Temple's bound by hand for the lowest S level of charges −1, −2, +4 with masses 5, 1, 45

Particles 1, 2 and 3 have charges −1, −2, +4 and masses 5, 1, 45, and move in continuous space. With ħ = 1,
H = p₁²/10 + p₂²/2 + p₃²/90 − 4/r₁ − 8/r₂ + 2/r₁₂,
where r₁ and r₂ are measured from particle 3 and p₃ = −p₁ − p₂.
The S sector has L = 0 and even parity. Its continuum starts at E∞ = −36, the 1s energy of the pair (1, 3), whose reduced mass is 4.5. Enclose its lowest level E₁ with a single exponential, relative to the binding energy B = E∞ − E₁.

Bounds are rounded outwards (lower ones down, upper ones up). Gaps and the final percentages come from the printed numbers.

Removing the recoil. Particle 3's kinetic energy and a share of particle 1's attraction form a hydrogenic problem, so p₃²/90 − 0.4/r₁ ≥ −45 × 0.4²/2. That leaves an atom with a fixed centre:
H ≥ H′ = p₁²/10 + p₂²/2 − 3.6/r₁ − 8/r₂ + 2/r₁₂ − 3.6

The next level. Removing the positive term 2/r₁₂ lowers the first levels to −68 (1s1s), −44 (1s2s), −43.7 (2s1s) and −356/9 (1s3s). On 1s1s, 1s2s and 2s1s, r₁₂ has the matrix D ≈ [0.2090, −0.06575, −0.01746; −0.06575, 0.7558, −0.002795; −0.01746, −0.002795, 0.3871], and by Cauchy–Schwarz 1/r₁₂ is at least the operator that is D⁻¹ on them and 0 elsewhere (Bazley's projection). Adding 2D⁻¹ to their energies gives [−58.122, 0.861, 0.452; 0.861, −41.279, 0.058; 0.452, 0.058, −38.513], with eigenvalues −58.18, −41.24 and −38.50. 1s3s and the higher states stay put, so, rounding down, E₂ ≥ −41.3. With no level in between, (H − E₁)(H + 41.3) ≥ 0, which is Temple's E₁ ≥ ⟨H⟩ − σ²/(−41.3 − ⟨H⟩) for a state with ⟨H⟩ < −41.3 and variance σ².

An uncorrelated function. Take φ = exp(−18r₁ − 7r₂), with θᵢ the angle at particle i:
Hφ/φ = −2747/45 − 38/(45r₂) + 2/r₁₂ − 2.8 cos θ₃.
Here ⟨1/r₂⟩ = 7, ⟨1/r₁₂⟩ = 6.056064 and ⟨cos θ₃⟩ = 0, so ⟨H⟩ ≈ −61.04444 − 5.91111 + 12.11213 = −54.84342, which rounds up to −54.843. Also ⟨1/r₁₂²⟩ ≈ 65.04, ⟨1/r₂²⟩ = 98, ⟨1/(r₂r₁₂)⟩ = 60.6816, ⟨cos² θ₃⟩ = 1/3 and ⟨cos θ₃/r₁₂⟩ = 1.016064. The covariances of 1/r₂, 1/r₁₂ and cos θ₃ are
[49.00, 18.29, 0; 18.29, 28.36, 1.016; 0, 1.016, 0.3333].
Weighted by the coefficients in Hφ/φ, the diagonal gives 34.941 + 113.440 + 2.613 and the cross terms −73.159, so σ² ≈ 77.84. Subtracting 77.84/13.543 gives −60.60 ≤ E₁ ≤ −54.843.

A correlated function. Take φ = exp(−18r₁ − 7.5r₂ + 1.05r₁₂):
Hφ/φ = −65.4115 − 1/(3r₂) + 0.74/r₁₂ + 3.78 cos θ₁ + 7.875 cos θ₂ − 3 cos θ₃.
Here ⟨1/r₂⟩ ≈ 6.578, ⟨1/r₁₂⟩ ≈ 5.535, ⟨cos θ₁⟩ ≈ 0.3658, ⟨cos θ₂⟩ ≈ 0.8780 and ⟨cos θ₃⟩ ≈ −0.05122, so ⟨H⟩ ≈ −65.4115 − 2.1927 + 4.0959 + 1.3827 + 6.9143 + 0.1537 = −55.0576, which rounds up to −55.057. The covariances of 1/r₂, 1/r₁₂, cos θ₁, cos θ₂ and cos θ₃ are
[44.9, 16.3, 0.907, −0.786, 0.0458; 16.3, 23.0, −0.212, −0.508, 0.907; 0.907, −0.212, 0.290, −0.0282, −0.258; −0.786, −0.508, −0.0282, 0.0575, −0.0437; 0.0458, 0.907, −0.258, −0.0437, 0.329].
Weighted by the coefficients in Hφ/φ, the diagonal gives 4.99 + 12.59 + 4.14 + 3.57 + 2.96 and the cross terms −11.01, so σ² ≈ 17.24. Subtracting 17.24/13.757 gives −56.311 ≤ E₁ ≤ −55.057.

For scale, a separate calculation with 126 Hylleraas terms gives −55.20098 ≤ E₁ ≤ −55.20071, whose upper end gives B ≈ 19.2. These are several choices of exp(−αr₁ − βr₂ + γr₁₂), some tuned on a coarse grid:
choice | α, β, γ | E₁ ≤ | σ² | E₁ ≥ | gap/B
hydrogenic | 18, 7.8260…, 0 | −54.091 | 121.53 | −63.60 | 0.50
tuned for ⟨H⟩ at γ = 0 | 17.5, 6.5, 0 | −55.026 | 82.9 | −61.07 | 0.31
tuned for Temple at γ = 0 | 18, 7, 0 | −54.843 | 77.84 | −60.60 | 0.30
tuned for ⟨H⟩ | 17.5, 7, 0.6 | −55.111 | 33.73 | −57.554 | 0.13
tuned for Temple | 18, 7.5, 1.05 | −55.057 | 17.24 | −56.311 | 0.065
exact cusps | 18, 7.8260…, 5/3 | −54.867 | 31.53 | −57.192 | 0.12

One more term, ψ = (1 + t f) exp(−18r₁ − 7.5r₂ + 1.05r₁₂), with t chosen for the lower bound:
f | t | E₁ ≤ | σ² | E₁ ≥ | gap/B
r₁₂² | −0.78 | −54.9608 | 15.675 | −56.109 | 0.060
r₁r₂ cos θ₃ | 3.1 | −55.15029 | 9.0404 | −55.804 | 0.034
(r₁ − r₂)² | 0.47 | −55.067 | 15.96 | −56.227 | 0.060
r₂ | −0.12 | −55.037 | 16.914 | −56.269 | 0.064
r₂² | 0.86 | −55.025 | 16.91 | −56.258 | 0.064
The table leaves out f = r₁₂, r₁r₂, r₁ and (r₁₂ − r₂), each of which removes under 3% of the lower bound's error. For f = r₁r₂ cos θ₃, in Lehmann's form, E₁ ≥ −41.3 + ‖(H + 41.3)ψ‖²/⟨ψ|H + 41.3|ψ⟩ ≈ −41.3 − (206.511 − 3.97550t + 0.562915t²)/(13.7577 + 0.0317767t − 0.00975878t²), which at t = 3.1 is at least −55.804.

Measured from −55.20071, that function's upper bound is 0.26% of B higher and its lower bound 3.1% lower, against 67% without repulsion. Bazley's small matrix itself gives E₁ ≥ −58.2, which is 16% lower.